Ground state of 28 particles with the Yukawa repulsion exp(−r)/r on a spherical cap

28 identical classical particles lie on the part z ≥ 1/2 of the sphere ρ² + z² = 1 (ρ is the distance from the z axis). Each of the 378 pairs adds v = exp(−r)/r, with r the straight-line distance. Enclose the lowest energy E₀ over all configurations.

Bounds, including the cost of any other n, are rounded outwards (lower ones down, upper ones up). Gaps come from the printed bounds.

The tangent in r² at r = 1.25 gives v ≥ 0.48705 − 0.16503r² (rounded outwards). All points lie in a ball of squared radius 0.75, so Σ_pairs r² ≤ 588, and E₀ ≥ 87. A regular 28-gon at ρ = 0.86 has the distances 0.193, 0.383, 0.568, 0.746, 0.915, 1.072, 1.216, 1.345, 1.456, 1.55, 1.623, 1.677, 1.709, 1.72. Unrounded, they give v = 4.283, 1.782, 0.9974, 0.6353, 0.4376, 0.3191, 0.2437, 0.1938, 0.1600, 0.1370, 0.1215, 0.1115, 0.1059, 0.1041, so E₀ ≤ 268.3.

The best of 600 numerical descents (point group C2v), with its particles grouped by place on the meridian, and with distances and energies from the unrounded positions:
particles | ρ | z | azimuths φ (°) | nearest r | Σv within
2 | 0.199 | 0.98 | 70 250 | 0.398 | 1.6863
8 | 0.56 to 0.6 | 0.8 to 0.83 | 2 47 94 138 182 227 274 318 | 0.417 | 19.6277
18 | 0.866 | 0.5 | 0 20 40 60 80 101 121 140 160 180 200 220 240 260 281 301 320 340 | 0.299 | 86.4524
Pairs between rows add 15.1137 (1 with 2), 13.6811 (1 with 3), 73.5721 (2 with 3). The total, verified and rounded up, gives E₀ ≤ 210.134.

Let K(x, x′) = Σ_m K_m(s, s′) cos m(φ − φ′), s being the place on the meridian. If each K_m is a positive semidefinite form in a few functions of s, then Σ_ij K, with i = j included, is a sum of squares. Subtracting it and sharing the one-body terms among the pairs gives E₀ ≥ 378 min [v − 2K(x, x′) + W(x) + W(x′)] with W = −K(x, x)/27. With functions adapted to the trial configuration above, a semidefinite program picks K at sampled positions, and the minimum is then bounded rigorously on small cells that cover all positions. Its dual, the relaxed optimum, is a pair distribution that no configuration need have. The table gives its (uncertified) particle count and mean z in zones cut midway between the rows above. Gaps are relative to 28a|v′(a)| = 89.9, with a = 0.300 the median nearest distance.
functions for m = 0, 1, … | relaxed optimum | lower bound | gap | seconds
4 2 2 1 1 | 1.07 at 0.95, 2.8 at 0.91, 24.13 at 0.5 | 169.0 | 46% | 6.3
5 3 3 2 2 1 1 1 | 1 at 0.99, 5.74 at 0.86, 21.26 at 0.5 | 194.3 | 18% | 7.4
7 5 4 4 3 3 2 2 2 1 1 1 | 1.8 at 0.97, 6.88 at 0.83, 19.32 at 0.5 | 207.17 | 3.3% | 9.5
9 7 7 6 6 5 5 4 4 3 3 2 2 1 1 1 1 | 2 at 0.98, 7.54 at 0.82, 18.46 at 0.5 | 209.913 | 0.25% | 17
11 10 9 9 8 8 7 6 6 6 5 5 4 4 3 3 3 2 2 1 1 1 1 | 2 at 0.98, 7.56 at 0.82, 18.44 at 0.5 | 209.988 | 0.16% | 25

A harmonic costs nothing on a thin ring where its own sum vanishes. On the trial's largest row, the unrounded angles give Σ_ij cos m(φ − φ′) = 0, 0.01, 0, 7×10⁻⁵, 0, 0.002, 0, 0.01, 0, 0.01, 0, 0.01, 0, 2×10⁻⁵ for m = 1 to 14. Of the best kernel's gap of 0.146 (with shares from unrounded values), 34% is the trial's Σ_ij K, led by m = 0 (29%). Passing from sampled positions to whole cells loses 41%, and the rest is pairs above the minimum.

The number n of particles with z > cos(13π/48) ≈ 0.659 is 10 in the trial and 9.56 in the best kernel's relaxed optimum. Once n is fixed, pairs with two, one or no particles there can have separate minima. For n = 10 a new kernel gives 45 × 0.582774 + 180 × 0.55441 + 153 × 0.549396 ≥ 210.076. One more kernel is made for n = 0 to 9 together and one for n = 11 to 28 together (85 s in all), and each n takes the best bound from any kernel, the earlier ones included:
n | E, at least
0 to 7 | 210.171
8 | 210.565
9 | 210.139
10 | 210.076
11 | 210.773
12 | 211.788
13 to 28 | 212.804
Every ground state thus has n = 10, and any other n costs at least 0.005 more. In all, 210.076 ≤ E₀ ≤ 210.134, a gap of 0.065% against the tangent's 137%.